Delsarte–Yudin bounds for 88 particles on the sphere S³ with the logarithmic repulsion −ln r

N = 88 classical particles lie on the unit sphere in ℝ⁴, and r is the chord between two. The energy E sums −ln r over all 3828 pairs, and E₀ is its minimum.

Bounds are rounded outwards (lower ones down, upper ones up). Gaps come from the printed bounds, and shares of the gap are rounded so that they add up.

With t = x·y = 1 − r²/2, a pair has f(t) = −½ ln(2 − 2t). The zonal polynomials of S³ are P₁ = t, P₂ = (4t² − 1)/3, P₃ = 2t³ − t, P₄ = (16t⁴ − 12t² + 1)/5, P₅ = (16t⁵ − 16t³ + 3t)/3, P₆ = (64t⁶ − 80t⁴ + 24t² − 1)/7, P₇ = 16t⁷ − 24t⁵ + 10t³ − t, … By the addition theorem, each structure factor S_k = 1 + (1/44) Σ_pairs P_k(t) is a sum of squares. For h = Σ c_k P_k,
E = 3872 c₀ − 44 h(1) + Σ_pairs (f − h) + 44 Σ_(k≥1) c_k S_k,
so E₀ ≥ 3872 c₀ − 44 h(1) if h ≤ f and c₁, c₂, … ≥ 0.

Where should h touch f? The uniform moments are ⟨t^j⟩ = 0, 1/4, 0, 1/8, 0, 5/64, 0, 7/128, 0, … If S₁ to S_m vanished, a particle's 87 partners would have Σ t^j = 88⟨t^j⟩ − 1 = −1, 21, −1, 10, −1, 47/8, −1, 61/16, −1, … up to j = m. Rule m, the Gauss or Radau quadrature for these sums, puts w partners at each root t of a polynomial. As f's derivatives are nonnegative, its Hermite interpolant there is an h ≤ f. Each has c_k ≥ 0, and proves E₀ ≥ 44 Σ w f. The last column is the rule's own 1 + Σ w P_(m+1)(t), which no real configuration can make negative. All entries are calculated from the unrounded t and w.
m | polynomial | t (w) | f(t) | lower bound | S_(m+1)
1 | 87t + 1 | −0.011 (87) | −0.3523 | −1349 | −28
2 | (t + 1)(43t − 10) | −1 (17.23), 0.233 (69.77) | −0.6931, −0.2142 | −1184 | −31
3 | 83t² + 3t − 20 | −0.509 (42.92), 0.473 (44.08) | −0.5524, −0.02616 | −1093.9 | −16
4 | (t + 1)(60t² − 17t − 10) | −1 (6.07), −0.290 (47.86), 0.574 (33.07) | −0.6931, −0.4741, 0.07985 | −1067.4 | −17
5 | 74t³ + 6t² − 35t − 1 | −0.716 (21.1), −0.028 (42.79), 0.663 (23.11) | −0.6165, −0.3606, 0.1973 | −1050.8 | −9.9
6 | (t + 1)(136t³ − 36t² − 51t + 6) | −1 (2.77), −0.555 (27.88), 0.113 (38), 0.707 (18.34) | −0.6931, −0.5672, −0.2869, 0.2671 | −1044.70 | −9.7
7 | 232t⁴ + 40t³ − 159t² − 15t + 12 | −0.819 (11.28), −0.344 (29.94), 0.248 (31.28), 0.742 (14.51) | −0.6457, −0.4942, −0.2042, 0.3309 | −1041.18 | −5.6
8 | (t + 1)(160t⁴ − 24t³ − 96t² + 9t + 6) | −1 (1.42), −0.706 (16.17), −0.220 (29.46), 0.318 (27.18), 0.758 (12.77) | −0.6931, −0.6137, −0.4460, −0.1549, 0.3622 | −1040.034 | −4.0
9 | 176t⁵ + 80t⁴ − 144t³ − 48t² + 21t + 3 | −0.887 (5.75), −0.571 (18.26), −0.122 (26.95), 0.361 (24.12), 0.765 (11.92) | −0.6640, −0.5725, −0.4041, −0.1229, 0.3772 | −1039.650 | 0.73
At m = 10 the rule needs w = −1.6 at t = −1. Rule 9 has S₁₁ = 8.7, S₁₂ = 1.5, S₁₃ = −4.7, S₁₄ = 1.2, S₁₅ = 0.85.

For an explicit h of degree 7, round the nodes to −0.8, −0.8, −0.35, −0.35, 0.25, 0.25, 0.75, 0.75 (doubled where h is tangent). Calculated unrounded and shown to 5 decimals, f's divided differences are
order 0: −0.64047, −0.64047, −0.49663, −0.49663, −0.20273, −0.20273, 0.34657, 0.34657
order 1: 0.27778, 0.31965, 0.37037, 0.48982, 0.66667, 1.09861, 2
order 2: 0.09304, 0.11272, 0.19909, 0.29474, 0.86389, 1.80278
order 3: 0.04373, 0.08225, 0.15942, 0.51741, 1.87777
order 4: 0.03669, 0.07349, 0.32544, 1.23669
order 5: 0.03505, 0.16255, 0.82841
order 6: 0.08226, 0.42959
order 7: 0.22408
h = −0.64047 + 0.27778(t + 0.8) + 0.09304(t + 0.8)² + 0.04373(t + 0.8)²(t + 0.35) + 0.03669(t + 0.8)²(t + 0.35)² + 0.03505(t + 0.8)²(t + 0.35)²(t − 0.25) + 0.08226(t + 0.8)²(t + 0.35)²(t − 0.25)² + 0.22408(t + 0.8)²(t + 0.35)²(t − 0.25)²(t − 0.75)
= −0.34713 + 0.50086t + 0.2645t² + 0.1589t³ + 0.00593t⁴ + 0.05874t⁵ + 0.31755t⁶ + 0.22408t⁷
= −0.25546 + 0.64768 P₁ + 0.33568 P₂ + 0.20686 P₃ + 0.12589 P₄ + 0.07404 P₅ + 0.03473 P₆ + 0.01401 P₇.
Here f − h = (t + 0.8)²(t + 0.35)²(t − 0.25)²(t − 0.75)² f⁽⁸⁾(ξ)/40320 ≥ 0, h(1) = 1.18343 and E₀ ≥ −1041.3.

Rule 9 violates S₁₃ ≥ 0. Linear programs go further, with h ≤ f proved in interval arithmetic.
degree | k > 9 held at S_k ≈ 0 | nearest shells t (w) with w ≥ 0.01, uncertified | lower bound | next S_k ≤ −0.002 (k ≤ 28) | seconds
13 | 13 | −0.046 (20.88), 0.376 (22.55), 0.766 (11.72) | −1039.591 | S₁₄ = −2.4 | 0.09
14 | 13, 14 | 0.017 (15.07), 0.382 (21.68), 0.767 (11.67) | −1039.581 | S₁₅ = −3.0 | 0.08
15 | 13, 14, 15 | 0.172 (11.79), 0.41 (17.47), 0.768 (11.45) | −1039.536 | S₁₆ = −0.37 | 0.09
16 | 13, 14, 15, 16 | 0.186 (11.82), 0.413 (16.96), 0.768 (11.44) | −1039.536 | S₁₇ = −0.12 | 0.1
28 | 13, 14, 15, 16, 20, 25, 26 | 0.213 (11.23), 0.417 (16.06), 0.769 (11.42) | −1039.532 | – | 0.1

The best of 1000 numerical descents has, numerically, 46 kinds of site, with t from −0.968 to 0.821. Its verified energy gives −1039.532 ≤ E₀ ≤ −1039.271. Random positions average −957.00, so the correlation energy (the amount that the upper bound saves) is 82.27. Relative to the correlation energy, the gap is 376% at degree 1, 176% at 2, 66% at 3, 34% at 4, 14% at 5, 6.6% at 6, 2.3% at 7, 0.93% at 8, 0.46% at 9, 0.39% at 13, 0.38% at 14, 0.32% at 15, 0.32% at 16 and 0.32% at 28.

Of the remaining gap of 0.261, Σ (f − h) supplies 61.4% (all shares are uncertified, and from unrounded values). Here the trial's pairs are assigned to the relaxed optimum's nearest shell in t, for the first 7 of 9:
r | partners, relaxed | partners, trial | share of gap
0.680 | 11.4 | 11.84 | 47.1%
1.079 | 16.1 | 15.82 | 4.2%
1.255 | 11.2 | 10.5 | 0.2%
1.427 | 4.38 | 7.89 | under 0.1%
1.530 | 19.4 | 15.84 | 0.1%
1.686 | 4.20 | 6.55 | under 0.1%
1.748 | 7.39 | 5.02 | under 0.1%
The S_k supply 38.6%, with 9.2% from those that the next table leaves out. Forbidding P_k at degree 28 adds the last column to the relative gap. A 0 means zero within the solvers' tolerance.
k | c_k | relaxed S_k | trial S_k | share of gap | loss
1 | 0.652 | 0 | 0 | 0% | 1400%
2 | 0.345 | 0 | 2.2×10⁻⁵ | 0.1% | 314%
7 | 0.0276 | 0 | 0.0064 | 3.0% | 5.5%
8 | 0.0116 | 0 | 0.038 | 7.5% | 1.6%
9 | 0.00379 | 0 | 0.19 | 11.9% | 0.36%
10 | 0 | 2.4 | 3.3 | 0% | 0
11 | 0 | 5.6 | 3.7 | 0% | 0
12 | 0 | 0.45 | 0.55 | 0% | 0
13 | 0.000903 | 0 | 0.45 | 6.9% | 0.10%

No slack term can exceed the gap, so a ground state has every r ≥ 0.26 (by interval bounds on the last f − h; the trial's least is 0.598) and S₁ ≤ 0.261/(44c₁) ≤ 0.0091, or |Σx| ≤ 0.90.